He⁺ in a spherical cavity with a Robin wall: Temple and Lehmann bounds

In atomic units, H = −½∇² − 2/r acts in the 3D continuum region r < 1, with ∂ψ/∂r = −½ψ at r = 1. Enclose E, the second level with ℓ = 1. Levels are counted within that sector.

Bounds, including intermediate ones, are rounded outwards (lower ones down, upper ones up). Gaps and percentages come from the printed numbers.

If E < ρ ≤ E₃, the third level, then (H − E)(H − ρ) ≥ 0. That gives Temple's E ≥ ⟨H⟩ − variance/(ρ − ⟨H⟩) whenever ⟨H⟩ < ρ. A polynomial with two nodes whose local energy Hψ/ψ is proved to exceed 37.7 shows that E₃ does too. Rounding down, take ρ = 37.

Put r = x and write the radial function as r f(x). On 0 < x < 1,
  Hf = [−x f″ − 4f′ − 4f]/(2x).
The measure is x⁴ dx, and f needs f′(1) = −(3/2)f(1). The first three basis functions are
  f₁ = 5 − 3x,  Hf₁ = −4/x + 6
  f₂ = 7x − 5x²,  Hf₂ = −14/x + 11 + 10x
  f₃ = 9x² − 7x³,  Hf₃ = −45 + 45x + 14x²
i, j | ⟨fᵢ, fⱼ⟩ | ⟨fᵢ, Hfⱼ⟩ | ⟨Hfᵢ, Hfⱼ⟩
1, 1 | 9/7 | 2/5 | 8/15
1, 2 | 191/168 | 47/105 | 28/15
2, 2 | 37/36 | 111/140 | 262/35
1, 3 | 85/84 | 13/28 | 8/3
2, 3 | 67/72 | 499/504 | 467/42
3, 3 | 47/55 | 47/35 | 2339/126

The 2×2 secular equation 815ε² − 11648ε + 3296 = 0 has roots 0.28881 and 14.004 (rounded up), so E ≤ 14.004. Lehmann's vector, which maximizes the Temple bound, is near
  f = 22f₁ − 25f₂ = 110 − 241x + 125x²,
  Hf = 262/x − 143 − 250x,
with ⟨H⟩ = 247911/17705 ≈ 14.002 and variance 9.134. Subtracting 9.134/23.00 ≈ 0.397 gives E ≥ 13.605.
The 3×3 secular equation 135ε³ − 7202ε² + 75745ε − 21274 = 0 has roots 0.28875, 13.958 and 39.103 (rounded up), so E ≤ 13.958. Lehmann's vector is near
  f = 62f₁ − 83f₂ + 14f₃ = 310 − 767x + 541x² − 98x³,
  Hf = 914/x − 1171 − 200x + 196x²,
with ⟨H⟩ ≈ 13.9589 and variance 7.563. Subtracting 7.563/23.04 ≈ 0.3283 gives E ≥ 13.630.

More polynomials close the gap, which is given relative to Δ = E₃ − E ≈ 23.9:
functions | Ritz upper | Temple with Ritz's vector | Lehmann lower | gap/Δ | seconds
2 | 14.01 | 13.60 | 13.60 | 0.017 | 0.002
3 | 13.96 | 13.63 | 13.63 | 0.014 | 0.004
4 | 13.8553 | 13.8496 | 13.8526 | 1.1e-4 | 0.004
5 | 13.8547 | 13.8526 | 13.8532 | 6.3e-5 | 0.005
7 | 13.8544180 | 13.8544154 | 13.8544161 | 7.9e-8 | 0.008

At ρ = 37, raising the lower bound from 13.63 to 13.8544161 closes 68% of the 3-function gap.

Local-energy bounds on the same level with ∂ψ/∂r = −σψ at r = 1:
σ | lower | upper
0 | 13.310 | 13.311
1 | 14.396 | 14.397
10 | 20.487 | 20.488
∞ (ψ = 0) | 25.076 | 25.077